Bi⁷³⁺ with a weaker or stronger exclusion principle

Bi⁷³⁺ (neon-like bismuth) has 10 electrons and a fixed nucleus, with H = Σᵢ(−½∇ᵢ² − 83/rᵢ) + W (continuum, nonrelativistic, atomic units), where W sums 1/rᵢⱼ over 45 pairs. Suppose that the electrons were fermions with g spin states: g = 2 is the real case, and g = 10 has the same lowest energy as bosons. Bound the lowest energy E(g) for g = 1, 2, 5, 6 and 10.

Bounds on energies and on their ratios are rounded outwards (lower ones down, upper ones up). Gaps and percentages come from the printed numbers.

Without W, shell n holds gn² particles at −3444.5/n²:

g | shell populations | Σ 1/(2n²) | E(g) ≥
1 | 1, 4, 5 | 23/18 | −8803
2 | 2, 8 | 2 | −13778
5 | 5, 5 | 25/8 | −21529
6 | 6, 4 | 7/2 | −24112
10 | 10 | 5 | −34445

Smearing the 10 electrons to Gaussians of width s lowers their repulsion, and their difference from a screening charge (charges q shaped like exp(−r²/a²)) has a positive Coulomb energy. Dropping that square gives Onsager's inequality W ≥ Σᵢu(rᵢ) − D, with u(r) = maxₛ[Σq erf(r/√(a² + s²))/r − 1/(√(2π)s)] and D = ΣΣqq′/√(π(a² + a′²)). That leaves independent electrons, whose lowest levels we add up. This holds for every g, with g(2l + 1) places in each level of −½∇² − 83/r + u.

For g = 1, (q, a) = (1.21, 0.025), (3.37, 0.059), (5.35, 0.15) gives D ≤ 422.34 and, per electron, the lower bounds 1s −3327.64, 2s −777.46, 2p³ −770.75, 3s −329.73, 3p³ −326.62, 3d −321.08, so E(1) ≥ −8048.02 − 422.34 ≥ −8471. Hartree–Fock for 1s 2s 2p³ 3s 3p³ 3d gives E(1) ≤ −8420.

For g = 2, (q, a) = (1.47, 0.017), (3.86, 0.044), (4.64, 0.079) gives D ≤ 749.00 (the unrounded sum of self-energies near 50.7, 135, 109 and cross terms near 136, 95.2, 223) and, per electron, the lower bounds 1s² −3258.57, 2s² −749.16, 2p⁶ −736.39, so E(2) ≥ −12433.80 − 749.00 ≥ −13183. Hartree–Fock for 1s² 2s² 2p⁶ gives E(2) ≤ −13065.

For g = 5, (q, a) = (1.93, 0.011), (2.95, 0.022), (5.05, 0.073) gives D ≤ 1062.92 and, per electron, the lower bounds 1s⁵ −3189.30, 2s⁵ −739.83, so E(5) ≥ −19645.65 − 1062.92 ≥ −20709. Hartree–Fock for 1s⁵ 2s⁵ gives E(5) ≤ −20477.

For g = 6, (q, a) = (2.39, 0.011), (3.42, 0.022), (4.14, 0.073) gives D ≤ 1248.69 and, per electron, the lower bounds 1s⁶ −3159.71, 2s⁴ −734.73, so E(6) ≥ −21897.18 − 1248.69 ≥ −23146. Hartree–Fock for 1s⁶ 2s⁴ gives E(6) ≤ −22870.

For g = 10, (q, a) = (1.71, 0.0083), (5.44, 0.016), (2.83, 0.03) gives D ≤ 2253.65 (the unrounded sum of self-energies near 141, 738, 107 and cross terms near 582, 175, 511) and, per electron, the lower bounds 1s¹⁰ −3039.33, so E(10) ≥ −30393.30 − 2253.65 ≥ −32647. Hartree–Fock for 1s¹⁰ gives E(10) ≤ −32155. By hand, 10 copies of exp(−ζr) with ζ = 83 − 5 × 9/16 = 80.1875 give −10ζ²/2 ≤ −32150.

Each gap, split by evaluating the steps in the determinant, against its exchange and self-interaction energy X (uncertified):

g | gap | gap/upper bound's size | smearing loss | dropped square | the rest | X | gap/X
1 | 51 | 0.61% | 20 | 30 | 1 | 102 | 0.50
2 | 118 | 0.90% | 56 | 61 | 1 | 140 | 0.84
5 | 232 | 1.1% | 114 | 116 | 2 | 165 | 1.4
6 | 276 | 1.2% | 135 | 140 | 1 | 182 | 1.5
10 | 492 | 1.5% | 231 | 258 | 3 | 249 | 2.0

Thomas–Fermi theory would make E proportional to g^(2/3), which ratios of the bounds can test.

g | (g/2)^(2/3) | E(g)/E(2), certified | that scaling is
1 | 0.630 | 0.638 to 0.649 | too small
5 | 1.842 | 1.553 to 1.586 | too large
6 | 2.080 | 1.734 to 1.772 | too large
10 | 2.924 | 2.439 to 2.499 | too large

So the exclusion principle costs Bi⁷³⁺ between 18972 and 19582 hartree.